Using the spin of an open shell in a 2-RDM bound: 7 electrons in 6 orbitals of H₃C···H···CN with H1 1.09 Å from C2 and 2.35 Å from C6

The reacting complex H₃C···H···CN, with H1 1.09 Å from C2 and 2.35 Å from C6, in a straight line. Bond lengths in Å: C6–N 1.14. We keep 7 electrons in 6 delocalized ROHF/cc-pVDZ orbitals of the doublet, named by their main parts, and freeze the other 16. Filled in the mean field: 1 = σ(H1–C2) − sp(N), 2 = σ(H1–C2) + sp(N), 3 = π(C6–N). Half filled: 4 = sp(C6). Empty: 5 = π*(C6–N), 6 = σ*(H1–C2).

H = Σ h_pq E_pq + ½ Σ (pq|rs)(E_pq E_rs − δ_qr E_ps), where E_pq = a_p†a_q + b_p†b_q, and a and b annihilate up and down electrons. Our bounds are for this finite model, defined by these rounded integrals, with h_pq = h_qp, (pq|rs) = (qp|rs) = (rs|pq) and all others zero. Repulsion integrals under 8 were replaced by their mean field. All energies are in millihartree.
h11 = −2697, h22 = −2391, h33 = −2728, h44 = −2556, h55 = −2379, h66 = −1303, h12 = 340, h14 = −21, h16 = −68, h24 = −56, h26 = −109, h35 = 176, h46 = 36
(11|11) = 474, (11|22) = 376, (11|33) = 389, (11|44) = 297, (11|55) = 404, (11|66) = 280, (22|22) = 460, (22|33) = 259, (22|44) = 256, (22|55) = 271, (22|66) = 481, (33|33) = 540, (33|44) = 429, (33|55) = 532, (33|66) = 165, (44|44) = 648, (44|55) = 477, (44|66) = 245, (55|55) = 558, (55|66) = 177, (66|66) = 633
(12|12) = 245, (13|13) = 30, (14|14) = 28, (15|15) = 45, (16|16) = 45, (23|23) = 13, (24|24) = 12, (25|25) = 18, (26|26) = 107, (34|34) = 22, (35|35) = 153, (45|45) = 45, (46|46) = 9
(11|12) = −121, (11|14) = −45, (11|16) = 10, (11|24) = 26, (11|26) = 12, (11|35) = −104, (22|12) = 90, (22|14) = −28, (22|16) = 9, (22|24) = −17, (22|26) = 10, (22|35) = −33, (22|46) = 9, (33|12) = −148, (33|16) = 10, (33|24) = 23, (33|26) = 19, (33|35) = −39, (33|46) = −28, (44|12) = −32, (44|14) = 72, (44|16) = 16, (44|26) = 37, (44|35) = 103, (44|46) = −46, (55|12) = −150, (55|14) = 12, (55|16) = 11, (55|24) = 23, (55|26) = 22, (55|35) = −22, (55|46) = −32, (66|12) = 227, (66|16) = 9, (66|24) = −44, (66|26) = 9, (66|35) = 30, (66|46) = 20
(12|14) = 25, (12|24) = −50, (12|35) = 90, (12|46) = 16, (13|15) = −32, (13|23) = −20, (13|25) = 21, (14|26) = 9, (14|35) = 45, (14|46) = −8, (15|23) = 22, (15|25) = −29, (15|34) = 10, (15|45) = 12, (16|26) = 69, (23|25) = −15, (24|35) = −20, (26|46) = −13, (34|45) = 27, (35|46) = −11

How cheaply can we narrow the window on the energy E of the lowest doublet, and how much comes from its spin alone? The variational 2-RDM (two-electron reduced density matrix) lower bound, or bootstrap, is a semidefinite program. Its unknowns are the one- and two-body moments (expectation values), and it minimizes ⟨H⟩ under conditions that the true state meets. The moments that it finds, the minimizer, need not be those of any state. They can be taken real, and averaged over spin rotations and the changes of orbitals' signs that leave H unchanged. For an open shell, averaging over rotations makes the program smaller but the bound weaker. We start with the sum rules ⟨N⟩ = 7, ⟨E_pq N⟩ = 7⟨E_pq⟩ and ⟨S²⟩ = ¾, and with ⟨O†O⟩ ≥ 0 for every O that removes two electrons (the P condition), adds two (Q) or moves one (G). Our plan from the start is to take the state with Sz = S in place of the average over rotations. In the first step we compare that with some cheap conditions, and then we set a target for the gap. At each later step we try further conditions, going on to larger ones, up to a limit, if none gains much. We shortlist them by their results, and from that list keep the cheapest that meets the target, or else the cheapest that gains at least two thirds as much as the best.

For orbital 1, say, α1 = a1†a1, β1 = b1†b1, α1′ = 1 − α1, n1 = E11, m1 = 2 − n1, q1 = n1 − 1, S1 is its spin, and s1 and d1 project on single and double occupation. A configuration lists the number of electrons in each orbital. The upper bound comes from a trial state, here the lowest doublet eigenvector, at −11343.069. Its main configurations, with their weights rounded down, are 222100 94.2%, 220120 2.6%, 221110 1.1%, 121210 0.47%, 202102 0.36%, 112102 0.29%. Numbers are computed in floating point unless they are called proved. Proved bounds are rounded outwards. Unproved energies and gains can be off by 1 in their last digit, as we round them so that they add up. Working uses the printed numbers, an expectation value given without working uses the unrounded moments, and a 0 may be a small number rounded.

Step 1. P, Q and G give −11349.188, which leaves a gap of 6.119. We show a few of the moments, rounded, in units of 10⁻⁴. We mostly pick ones that differ a lot from the trial state's, or that a test below depends on.
moment | meaning | trial state | minimizer
d5 | π*(C6–N) doubly occupied | 287 | 394
q4 | excess electrons in sp(C6) | 99 | 243
s4 | sp(C6) singly occupied | 9892 | 9752
S3·S4 | spin correlation of π(C6–N) and sp(C6) | −63 | 11
S3·S5 | spin correlation of π(C6–N) and π*(C6–N) | −17 | −40
E53 | an electron from π(C6–N) to π*(C6–N) | 8 | −28
E53² | a pair from π(C6–N) to π*(C6–N) | −3159 | −3334
Against the trial state, the minimizer changes the terms of H that move no electrons by +9.29. Among the others, it saves most on moving an electron from π(C6–N) to π*(C6–N) (−3.56), then a pair from π(C6–N) to π*(C6–N) (−2.68), then two electrons from orbital 1 and π(C6–N) to sp(C6) and π*(C6–N) (−2.10).

In this step we search separately for inequalities that involve the total spin, and reserve up to two numbered tests for them, even if other kinds of test promise more. To find the other numbered tests, we scan thousands of simple inequalities and equations at the minimizer, and pick a few that it breaks, favouring short ones with a large estimated gain.

(1) While π*(C6–N) holds one electron, the other orbitals have spin 0 or 1, to make ½ in all. Then S5·S = ½(S² + S5² − (S − S5)²) is ¾ or −¼. So S5·S ≥ −¼ s5.
⟨S5·S⟩ = ⟨¾ s5 + S1·S5 + S2·S5 + S3·S5 + S4·S5 + S5·S6⟩ = ¾(23) + 18 + 2 + (−40) + (−32) + (−1) ≈ −36
⟨¼ s5 + S5·S⟩ = ¼(23) + (−36) ≈ −30, which is impossible. The trial state gives 120.

Erdahl's T2 condition is ⟨O†O + OO†⟩ ≥ 0 for any sum O of products of a creator followed by two annihilators. The three-body terms cancel.
(2) This tests the amplitude for moving an electron from π(C6–N) to π*(C6–N) with the T2 operators u = b5†a3a5 and v = b4†a4a5, writing (u,v) for ⟨u†v + vu†⟩.
(u,u) = ⟨α3α5β5′ + α3′α5′β5⟩ = ⟨½ n5 − d5 + ⅔ S3·S5⟩ = ½(812) − 394 + ⅔(−40) ≈ −14.7, which is already impossible
(v,v) = ⟨α4β4′α5 + α4′β4α5′⟩ = ⟨½ s4 + ⅔ S4·S5⟩ = ½(9752) + ⅔(−32) ≈ 4855
(u,v) = ⟨−a4†b5†b4a3⟩ = ⟨−⅙ E53 − ⅙ E53q4 − ⅓ E43E54⟩ = −⅙(−28) − ⅙(−157) − ⅓(−1680) ≈ 591
For O = 12u − v, (O,O) = 144(−14.7) + 4855 − 24(591) ≈ −11446, which is impossible. The trial state gives 4167. Mixing in 11446/15613 ≈ 73% of the trial state would repair it, so alone it can close at most that much of the gap.

(3) The spin of π(C6–N) can couple to π*(C6–N) only while that holds one electron, and S3·S5 is −¾ in a singlet and ¼ in a triplet. So S3·S5 ≥ −¾ s5.
⟨¾ s5 + S3·S5⟩ = ¾(23) + (−40) = −22.75, which is impossible. The trial state gives 115. So alone it can close at most 22.75/137.75 ≈ 17% of the gap.

T1 is like T2, but for products of three annihilators. Braces limit O to some orbitals. Three sets in braces give the orbitals for each of O's three factors. Doublet or quartet limits O to that spin. We can ask that a few orbitals have a positive reduced density matrix, with only the electron numbers and spins that the other orbitals can complete. Its higher moments are new unknowns, shared with any other condition on those orbitals.
A condition's cost is its number of Lagrange multipliers: one for an equation or inequality, and r(r + 1)/2 for each spin block with r rows, which makes 2034 for P, Q and G. Its least eigenvalue is that of its matrix at the current minimizer, in the moments' units, with a row for each distinct product of operators. Its gain is the rise in the bound when we add it and solve again. A density matrix has a row for each allowed state. Higher moments are chosen to make the least eigenvalue as large as possible, even where kept conditions share them.
Instead of averaging over rotations, we can take the member |ψ⟩ of the multiplet with Sz = S. Its up and down moments are then separate unknowns, the sum rules say that N↑ − 4, N↓ − 3 and S₊ = Σ a_p†b_p annihilate it, and each block has one change in Sz instead of one spin.
To search for good orbitals for a type of condition, we estimate the gains of many choices, solve with up to three of the most promising, and list the best. Other candidates may just take the orbitals of a numbered test. In all we solve with 15 conditions, and list 10.
condition | cost | least eigenvalue | gain
(2) alone | 1 | – | 1.369
(3) alone | 1 | – | 0.106
(1) for every choice of orbitals | 6 | – | 0.043
density matrix of {3,5} | 15 | −3.7 | 0.107
density matrix of {3,4,5} | 104 | −14 | 3.175
quartet T1 | 210 | −27 | 0.479
quartet T2 on {1,3,4,5} | 300 | −97 | 1.899
quartet T2 on {4,5}†{1,3,4,5,6}{2,3,4,5,6} | 465 | −91 | 1.785
T1 on {3,5}{1,3,4}{1,2,4,5,6} | 925 | −129 | 3.189
P, Q and G for Sz = S | 5772 | – | 5.219
Taking Sz = S gains most in this table, but we put a low cap on the others' cost. Adding all of T1 instead would gain 4.867 at a cost of 2695. As planned, we take Sz = S from now on, and the gap falls to 0.900. We set a target of 0.07.

Step 2. The unit is now 10⁻⁵.
moment | meaning | trial state | minimizer
n5n6 | electrons in π*(C6–N) times electrons in σ*(H1–C2) | 124 | 1773
α1 − β1 | spin density of orbital 1 | 753 | 850
α4 − β4 | spin density of sp(C6) | 97420 | 97123
S1·S6 | spin correlation of orbital 1 and σ*(H1–C2) | 4 | 31
S4·S6 | spin correlation of sp(C6) and σ*(H1–C2) | −7 | −60

The negative eigenvalues of the whole T1 matrix, over spin orbitals, add up to −4780 in those units, with most weight on products of the orbitals 245 (7%), 456 (7%), 446 (7%) and 146 (6%). Those of T2 add up to −26431, led by 5†35 (3%), 5†46 (3%), 6†26 (3%) and 3†46 (2%).

(4) In a doublet, the spins of sp(C6) and π*(C6–N) are correlated equally along every axis, since S4·S5 − 3 S4z S5z has spin 2, which can't couple ½ to ½.
⟨S4·S5 − 3 S4z S5z⟩ = ⟨−½ α4α5 + ½ β4α5 + ½ α4β5 − a4†b5†b4a5 − ½ β4β5⟩ = −½(3529) + ½(1208) + ½(3186) − 333 − ½(380) = −90.5, which is impossible.

(5) The spin of orbital 1 can couple to σ*(H1–C2) only while that holds one electron. So S1·S6 ≤ ¼ s6.
⟨¼ s6 − S1·S6⟩ = ¼(47) − 31 = −19.25, which is impossible. The trial state gives 5. So alone it can close at most 19.25/24.25 ≈ 79% of the gap.

(6) X = β4 + β6 − α6 takes integer values, so X(X − 1) ≥ 0.
⟨½X(X − 1)⟩ = ⟨α6 − β4α6 + β4β6 − α6β6⟩ = 839 − 369 + 254 − 806 = −82, which is impossible. The trial state gives 15.3. So alone it can close at most 82/97.3 ≈ 84% of the gap.

Spin-resolved P, Q and G count only the part of O|ψ⟩ whose spin equals its Sz = M ≥ 0. With O′ = [S₊, O] and O″ = [S₊, O′], its squared norm is ⟨O†O⟩ − ⟨O′†O′⟩/(2M + 2) + ⟨O″†O″⟩/(2(2M + 2)(2M + 3)). The quadrupole sum rules say that all two-body operators of spin 2 have zero expectation in a doublet.
We solve with 16 conditions, and list 12. From a long list like this one we also drop some at random, but never the best of all.
condition | cost | least eigenvalue | gain
(6) alone | 1 | – | 0.003
(5) alone | 1 | – | 0.007
density matrix of {4,6} | 26 | – | 0.010
density matrix of {1,6} | 26 | – | 0.009
quadrupole sum rules | 120 | – | 0.181
density matrix of {1,2,6} | 218 | – | 0.125
T1 on {6}{1,2,5,6}{1,4,5,6} | 642 | −115 | 0.234
spin-resolved P | 786 | −62 | 0.027
spin-resolved Q | 786 | −61 | 0.030
density matrices of {1,2,4}, {1,2,6}, {1,4,6} and {2,4,6} | 872 | – | 0.347
T2 on {1,2,4,5,6}†{6}{1,2} | 1040 | −97 | 0.135
spin-resolved G | 3294 | −385 | 0.190
We keep T1 on {6}{1,2,5,6}{1,4,5,6}, and the gap falls to 0.666.

Step 3. The unit is now 10⁻⁴.
moment | meaning | trial state | minimizer
m2n5 | holes in orbital 2 times electrons in π*(C6–N) | 44 | 152
n5n6 | electrons in π*(C6–N) times electrons in σ*(H1–C2) | 12 | 164
α1 − β1 | spin density of orbital 1 | 75 | 83
α4 − β4 | spin density of sp(C6) | 9742 | 9724
E41E53 | electrons from orbital 1 to sp(C6) and from π(C6–N) to π*(C6–N) | −921 | −975

The negative eigenvalues of T1 add up to −238, led by 446 (9%), 135 (7%), 345 (6%) and 146 (6%). Those of T2 add up to −1403, led by 5†35 (5%), 5†45 (3%), 6†26 (3%) and 4†35 (2%).

(7) This tests the amplitude for moving an electron from orbital 1 to orbital 2 with the T2 operators u = b5†a2a6, v = b5†a1a6 and w = b3†a2a4.
(u,u) = ⟨α2β5′α6 + α2′β5α6′⟩ = ⟨α6 + α2′β5 − α2′α6 − β5α6⟩ = 83 + 20 − 58 − 27 = 18
(v,v) = ⟨α1β5′α6 + α1′β5α6′⟩ = ⟨α6 + α1′β5 − α1′α6 − β5α6⟩ = 83 + 18 − 31 − 27 = 43
(w,w) = ⟨α2β3′α4 + α2′β3α4′⟩ = ⟨α2′ − α2′β3′ − α2′α4 + β3′α4⟩ = 61 − 19 − 45 + 310 = 307
(u,v) = ⟨−a2†a1β5 + a2†a1α6⟩ = −(−1) + (−31) = −30
(u,w) = ⟨−a4†b5†b3a6⟩ = 25
(v,w) = 0
For O = 12u + 8v − w, (O,O) = 144(18) + 64(43) + 307 + 192(−30) − 24(25) − 16(0) = −709, which is impossible. The trial state gives 440. So alone it can close at most 709/1149 ≈ 62% of the gap.

The Brillouin conditions are ⟨[H, E_pq]⟩ = 0, which holds in any eigenstate.
We solve with 15 conditions, and list 12.
condition | cost | least eigenvalue | gain
(7) alone | 1 | – | 0.026
(7) with any coefficients | 6 | −3.8 | 0.027
Brillouin conditions | 15 | – | 0.000
quadrupole sum rules | 120 | – | 0.115
density matrix of {1,2,4} | 218 | – | 0.072
T1 on {3,5}{3,5}{1,2,4} | 252 | −5.9 | 0.096
T2 on {1,2,3,5}†{4}{3,4} | 292 | −4.6 | 0.001
spin-resolved P | 786 | −1.0 | 0.010
spin-resolved Q | 786 | −5.4 | 0.027
density matrices of {1,2,4}, {1,2,6}, {1,4,6} and {2,4,6} | 872 | – | 0.184
density matrices of {1,2,4}, {1,2,6}, {1,4,6} and {3,4,5} | 872 | – | 0.186
spin-resolved G | 3294 | −16 | 0.125
We keep the density matrices of {1,2,4}, {1,2,6}, {1,4,6} and {3,4,5}, and the gap falls to 0.480.

Step 4. The unit is now 10⁻⁵.
moment | meaning | trial state | minimizer
m3n6 | holes in π(C6–N) times electrons in σ*(H1–C2) | 118 | 998
n5n6 | electrons in π*(C6–N) times electrons in σ*(H1–C2) | 124 | 1029
α1 − β1 | spin density of orbital 1 | 753 | 803
α4 − β4 | spin density of sp(C6) | 97420 | 97290
E41E53 | electrons from orbital 1 to sp(C6) and from π(C6–N) to π*(C6–N) | −9214 | −9627
Against the trial state, the minimizer changes the terms of H that move no electrons by +1.11. Among the others, it saves most on moving two electrons from orbital 1 and π(C6–N) to sp(C6) and π*(C6–N) (−0.40), then two electrons from π(C6–N) and sp(C6) to π*(C6–N) and σ*(H1–C2) (−0.20), then an electron from π(C6–N) to π*(C6–N) (−0.16).

The negative eigenvalues of T1 add up to −1300, led by 456 (12%), 236 (10%), 345 (7%) and 135 (6%). Those of T2 add up to −6955, led by 5†35 (5%), 3†35 (4%), 5†45 (3%) and 6†26 (3%).

(8) In a doublet, the spins of π(C6–N) and π*(C6–N) are correlated equally along every axis, since 3 S3z S5z − S3·S5 has spin 2, which can't couple ½ to ½.
⟨3 S3z S5z − S3·S5⟩ = ⟨−½ α3′α5 + ½ β3′α5 + ½ α3′β5 + a3†b5†b3a5 − ½ β3′β5⟩ = −½(3324) + ½(3438) + ½(2684) + 121 − ½(3070) = −15, which is impossible.

T2′ extends T2 by letting each of its two squares add its own single annihilators, on any of the same orbitals, to O.
We solve with 17 conditions, and list 12.
condition | cost | least eigenvalue | gain
Brillouin conditions | 15 | – | 0.001
quadrupole sum rules | 120 | – | 0.071
density matrix of {2,4,6} | 218 | – | 0.045
spin-resolved P | 786 | −5.8 | 0.004
spin-resolved Q | 786 | −26 | 0.026
density matrices of {1,3,6}, {2,4,6}, {3,4,6} and {3,5,6} | 872 | – | 0.048
density matrices of {1,2,4}, {1,2,6}, {1,4,6} and {2,4,6} | 872 | – | 0.045
T2 on {1,4,5}†{3,4}{4,5} | 1020 | −15 | 0.004
T1 on {1,6}{3,5}{2,4,6} | 1166 | −120 | 0.066
T2′ on {3,5}†{3,5}{1,2,4} | 2318 | −35 | 0.042
T1 on {1,2,3,4,5} | 2660 | −53 | 0.135
spin-resolved G | 3294 | −137 | 0.089
We keep T1 on {1,2,3,4,5}, and the gap falls to 0.345.

Step 5.
moment | meaning | trial state | minimizer
m3n6 | holes in π(C6–N) times electrons in σ*(H1–C2) | 118 | 873
n5n6 | electrons in π*(C6–N) times electrons in σ*(H1–C2) | 124 | 924
α2 − β2 | spin density of orbital 2 | 278 | 299
α4 − β4 | spin density of sp(C6) | 97420 | 97341
E53E64 | electrons from π(C6–N) to π*(C6–N) and from sp(C6) to σ*(H1–C2) | 986 | 2159

The negative eigenvalues of T1 add up to −1103, led by 456 (12%), 256 (9%), 156 (8%) and 246 (6%). Those of T2 add up to −5521, led by 5†35 (5%), 6†26 (4%), 5†45 (3%) and 6†36 (3%).

(9) In a doublet, the spins of π(C6–N) and sp(C6) are correlated equally along every axis, since S3·S4 − 3 S3z S4z has spin 2, which can't couple ½ to ½.
⟨S3·S4 − 3 S3z S4z⟩ = ⟨½ α3′α4 − ½ β3′α4 − ½ α3′β4 − a3†b4†b3a4 + ½ β3′β4⟩ = ½(3289) − ½(3083) − ½(406) − 423 + ½(1035) = −5.5, which is impossible.

We solve with 19 conditions, and list 12.
condition | cost | least eigenvalue | gain
quadrupole sum rules | 120 | – | 0.030
T2 on {3,5}†{1,6}{1,2,6} | 548 | −38 | 0.008
spin-resolved Q | 786 | −12 | 0.011
spin-resolved P | 786 | −22 | 0.001
T2′ on {2,4,6} | 1896 | −6.5 | 0.002
T1 on {1,2,4,5,6} | 2660 | −25 | 0.064
spin-resolved G | 3294 | −116 | 0.050
T2 on {1,2,4,6}†{4,6}{1,2,4,6} | 5112 | −49 | 0.052
all of T1 | 8610 | −115 | 0.183
T2′ on {1,2,4,6} | 9912 | −184 | 0.144
T2 on {3,4,5,6}†{1,4,6}{3,4,5,6} | 14904 | −55 | 0.027
T2 on {1,2,3,4,5,6}†{1,2,6}{1,2,4,6} | 17334 | −126 | 0.120
We keep all of T1, and the gap falls to 0.162.

Step 6.
moment | meaning | trial state | minimizer
m3n6 | holes in π(C6–N) times electrons in σ*(H1–C2) | 118 | 941
n5n6 | electrons in π*(C6–N) times electrons in σ*(H1–C2) | 124 | 965
α3 − β3 | spin density of π(C6–N) | 520 | 533
α4 − β4 | spin density of sp(C6) | 97420 | 97382
E53E64 | electrons from π(C6–N) to π*(C6–N) and from sp(C6) to σ*(H1–C2) | 986 | 1514

The negative eigenvalues of T2 add up to −1496, led by 5†35 (10%), 6†26 (6%), 3†35 (6%) and 6†66 (4%).

We solve with 9 conditions, and list 8.
condition | cost | least eigenvalue | gain
quadrupole sum rules | 120 | – | 0.013
density matrix of {2,3,5} | 218 | – | 0.004
spin-resolved P | 786 | −0.02 | 0.000
spin-resolved Q | 786 | −2.0 | 0.005
density matrices of {1,2,3}, {1,2,5}, {2,3,5} and {3,5,6} | 872 | – | 0.008
spin-resolved G | 3294 | −62 | 0.022
T2′ on {1,2,3,4,5}†{3,4,5}{3,4,5,6} | 14736 | −24 | 0.057
T2′ on {1,2,4,5,6} | 36960 | −104 | 0.076
We keep T2′ on {1,2,3,4,5}†{3,4,5}{3,4,5,6}, and the gap falls to 0.105.

We stop here, at our limit of six steps.

The bound falls short of the target. All three spin-resolved conditions and the quadrupole sum rules, in place of our additions, would leave 0.543. Leaving out each addition in turn would lose 0.000, 0.006, 0.000, 0.126 and 0.057. For comparison, P, Q and G for Sz = S would leave 0.179 with all of T1 at a cost of 8610, or 0.004 with all of T2′ at a cost of 109632.

For the conditions that we kept, the Lagrange multipliers write H as a constant plus terms with nonnegative expectation values (a sum-of-squares certificate, too long to print). Rounding them and the trial state, checking in exact arithmetic and rounding the result outwards proves −11343.174 ≤ E ≤ −11343.068.
Evaluating the certificate in the trial state shows where the remaining gap is, rounded so as to add up: 0.002 in P, 0.006 in Q, 0.021 in G, 0.005 in the density matrices of {1,2,4}, {1,2,6}, {1,4,6} and {3,4,5}, 0.045 in all of T1 and 0.026 in T2′ on {1,2,3,4,5}†{3,4,5}{3,4,5,6}. The other conditions have under 0.001 each.